Slowest relaxation of a stirred mixture of 3 species

N particles react by
2A ⇌ B + C, k = 6 forward, 2 back
A + B ⇌ B + C, k = 1 forward, 1 back
A + C ⇌ B + C, k = 6 forward, 2 back
B + C ⇌ 2C, k = 1 forward, 3 back
at rates k·nn′/N, or k·n(n − 1)/N for like reactants. Bound the master equation's least nonzero decay rate Δ, over all compositions, as N → ∞.

All bounds are rounded outwards (lower ones down, upper ones up). The percentage width comes from the printed bounds.

Write dp/dt = −Hp/N. Detailed balance holds at A:B:C = 1:3:1, so H is similar to a sum of positive terms hᵢⱼ, one for each pair of particles. Two particles: H = [[12,0,0,−2,0], [0,1,0,−1,0], [0,0,6,−2,0], [−12,−1,−6,6,−6], [0,0,0,−1,6]] on AA,AB,AC,BC,CC; and H = 0 on any other pair. So a pair term has norm at most 15.294.

Upper bounds. The fractions obey a′ = −12a² − ab − 6ac + 7bc, b′ = 6a² + 6ac − 5bc + 3c², c′ = 6a² + ab − 2bc − 3c². Near an equilibrium, linear observables are eigenfunctions up to an error of order 1/√N, so each nonzero eigenvalue x of the linearized dynamics is at least Δ. Among the species present, its matrix is minus the Jacobian. For absent species it is instead minus the rate matrix of one such particle in that background, which counts as lost when a reaction leaves two of them. For example, by composition A:B:C,
0:1:0 has [[1,0,−1], [0,0,0], [−1,0,6]], x(x² − 7x + 5) = 0, so Δ ≤ (7 − √29)/2 ≤ 0.8075.
1:3:1 has [[33,−6,−15], [−18,5,3], [−15,1,12]]/5, x(5x² − 50x + 57) = 0, so Δ ≤ (25 − 2√85)/5 ≤ 1.313.

Lower bounds. H² sums products of pair terms that coincide (≥ 0), share one particle (T) or are disjoint (R ≥ 0). If T + tR ≥ κH for n particles and some fixed t, averaging over the n-subsets of N particles gives T + tR(n − 3)/(N − 3) ≥ κH(N − 2)/(n − 2). For large N the left side is at most H², so Δ ≥ κ/(n − 2). For n = 3, κ is the least generalized eigenvalue away from the zero mode. On the class of connected states on which H acts:
AAA,AAB,AAC,ABB,ABC,ACC,BBC,BCC,CCC: H = [[36,0,0,0,−2,0,0,0,0], [0,14,0,0,−1,0,−4,0,0], [0,0,24,0,−2,0,0,−4,0], [0,0,0,2,0,0,−2,0,0], [−36,−2,−12,0,13,−6,−4,−2,0], [0,0,0,0,−1,18,0,−4,0], [0,−12,0,−2,−6,0,12,−6,0], [0,0,−12,0,−1,−12,−2,18,−18], [0,0,0,0,0,0,0,−2,18]], T = [[864,0,0,0,−62,0,8,4,0], [0,74,0,4,−8,0,−28,14,0], [0,0,384,0,−48,24,16,−92,36], [0,12,0,4,6,0,−14,6,0], [−1116,−16,−288,4,170,−102,−40,36,18], [0,0,24,0,−17,240,12,−94,36], [216,−84,144,−14,−60,108,74,−96,108], [36,14,−276,2,18,−282,−32,270,−432], [0,0,12,0,1,12,4,−48,234]], κ = −0.005243
That proves nothing.

Lower bounds on Δ as n grows. Knabe's version uses only the n-particle gap ε and the pair term's norm, and the other columns are κ/(n − 2):
n | largest matrix | gap ε of H ≥ | Knabe (ε − 15.294)/(n − 2) | t = 0 | t = 1 | t = 100 | seconds
3 | 9 | 2.469 | none | fails (≈ −0.0052) | fails (≈ −0.0052) | fails (≈ −0.0052) | 0.02
4 | 14 | 3.119 | none | 0.0235 | 0.0477 | 0.278 | 0.02
5 | 20 | 3.646 | none | 0.0437 | 0.0925 | 0.407 | 0.02
7 | 35 | 4.6 | none | 0.0702 | 0.169 | 0.590 | 0.03
10 | 65 | 6.143 | none | 0.0929 | 0.270 | 0.736 | 0.04
15 | 135 | 9.375 | none | 0.111 | 0.416 | 0.797 | 0.1
25 | 350 | 17.5 | 0.0959 | 0.127 | 0.621 | 0.8050 | 1

So 0.8050 ≤ Δ ≤ 0.8075, a width of 0.31% of the upper bound. A worst state (uncertified) at n = 25, t = 100 has mean composition 4:96:<1%, against 0:100:0% for the best equilibrium above.